The dipole moment μ_z of ClCP from density matrices under an energy cap

ClCP is linear, in the order Cl–C–P along z. It has Cl–C = 1.65 Å and C–P = 1.55 Å. Ĥ is the Coulomb Hamiltonian of 10 electrons (28 more are frozen) in 9 orbitals: 3π⁴ 11σ² 4π⁴ of Hartree–Fock (RHF) in cc-pVDZ, and the 4 virtual combinations closest to the STO-3G space. Its rounded integrals define a finite-basis problem, not the continuum one. Energies are in mEh, with totals counted from E(RHF) = −838.042 Eh. The Fock levels are 3π −546 (78% on Cl), 11σ −504 (78% on P), 4π −368 (47% on P), 5π 194 (50% on P), 12σ 302 (46% on C) and 13σ 712 (49% on P). Percentages are uncertified weights of orbitals on atoms and, below, of vectors in excitations i → a of the RHF determinant (only the largest are listed).

ψ is the lowest of 1386 ¹A₁ states (in C₂v), and A is the dipole moment μ_z, Σqz over all charges q, about the centre of nuclear charge (in D). Operators are projected on these states. Enclose ⟨A⟩ in ψ by semidefinite programs over the 504 elements of the one- and two-electron density matrices, given the electron number N, the spin S and an upper bound U on the energy. Bounds are rounded outwards. Widths are taken from the printed bounds; other table entries, intermediate steps and diagnostics use unrounded values.

The one-electron matrix of A has the rounded eigenvalues −9.94, −7.79 (×2), −3.96, −0.8 (×2), 4.01, 7.28 (×2), and the frozen electrons add 4.53. Filling the unrounded ones from either end with 5 pairs gives A₋ = −56.1 ≤ A ≤ A₊ = 38.5. Shell by shell, RHF gives 4.528 (frozen electrons) + 4×5.244 (3π) − 2×7.923 (11σ) − 4×2.405 (4π) ≈ 0.04. Every state has ⟨O†O⟩ ≥ 0 for O ~ aa (D), a†a† (Q) and a†a (G), and ⟨O†O + OO†⟩ ≥ 0 for aaa (T1) and a†aa (T2). For O ~ a†a that keep its spin and spatial symmetry, the eigenstate ψ also obeys 9 Brillouin equations ⟨[Ĥ, O]⟩ = 0 (B) and, being the lowest, stability, ⟨[O†, [Ĥ, O]]⟩ ≥ 0 (St). So ⟨A⟩ lies between the extremes of A over all density matrices that pass these tests and have ⟨Ĥ⟩ ≤ U; no gap is needed. With U = −82.86, from full CI, verified dual solutions give these intervals, whose widths are in units of 0.134, the distance from RHF's 0.035 to the uncertified true 0.169:
conditions | largest block | seconds | energy ≥ | ⟨A⟩ | width
D and occupations ≤ 2 | 18 | 0.57 | −4252 | [−39.8, 36.6] | 570
DQ | 18 | 0.79 | −560 | [−18.6, 14.1] | 240
DQG | 27 | 2.0 | −91.1 | [−1.8, 2.0] | 28
DQG + B | 27 | 1.7 | −91.1 | [−0.5, 0.7] | 9.0
DQG + T1 + T2 | 189 | 74 | −83.56 | [−0.4, 0.7] | 8.2
DQG + T1 + T2 + B | 189 | 71 | −83.56 | [0.03, 0.29] | 1.9

B removes 68% of the DQG width. It cannot raise the energy bound, since the relaxed set is closed under orbital rotations. T1 and T2 take the distance from that bound to U from 8.24 to 0.7, for which a square-root law predicts a width of 3.8×√(0.7/8.24) ≈ 1.1; it is 1.1. Keeping occupations between 0 and 2, DQG + B gives [−0.7, 0.9] without D, [−1.1, 1.0] without Q and [−17.3, 10.9] without G.

On states of this N and S, with the squares O†O sorted by O's spin, the DQG certificates read, with rounded multipliers, A + 1.8 ⪰ 0.116(U − Ĥ) + squares, whose mean in ψ includes 67% from singlet G, 12% from triplet G and 7.5% from singlet Q; and 2.0 − A ⪰ 0.108(U − Ĥ) + squares, whose mean in ψ includes 68% from singlet G, 11% from triplet G and 6.7% from singlet D. DQG's extreme one-electron density matrices (uncertified) differ most in:
element | of A | at the minimum | in ψ | at the maximum
4π–5π | 4.01 | −0.089 | −0.004 | 0.069
11σ–12σ | 3 | −0.024 | 0.023 | 0.101
3π–5π | 0.38 | −0.048 | 0.002 | 0.023
11σ–13σ | 1.52 | 0.006 | 0.013 | 0.016
The minimum has |⟨[Ĥ, O]⟩| = 130 for the rotation of 4π into 5π, and a violated doublet T2 condition, led by a†(11σ) a(11σ) a(5π). The maximum has |⟨[Ĥ, O]⟩| = 130 for the rotation of 4π into 5π, and a violated doublet T2 condition, led by a†(11σ) a(11σ) a(5π).

Looser caps give these intervals, beside the extremes over genuine states under the same cap:
cap U | all ¹A₁ states (uncertified) | DQG | DQG + B | DQG + B + St
none | – | [−56.1, 38.5] | [−52.4, 34.2] | [−27.9, 16.9]
0 (RHF) | [−6.0, 5.8] | [−6.4, 6.1] | [−2.8, 2.2] | [−2.8, 2.2]
−77.5 (CISD) | [−1.3, 1.6] | [−2.3, 2.5] | [−0.7, 0.8] | [−0.7, 0.8]
−82.86 (full CI) | [0.131, 0.207] | [−1.8, 2.0] | [−0.5, 0.7] | [−0.5, 0.7]

Under the RHF and CISD caps, DQG + B gives a narrower interval than perfect knowledge of which density matrices belong to states would. With no cap, B and St leave 47% of DQG's interval, and B alone 92%. ⟨A⟩ is positive, as DQG + T1 + T2 + B is the first to prove, so that the Cl end is the negative one.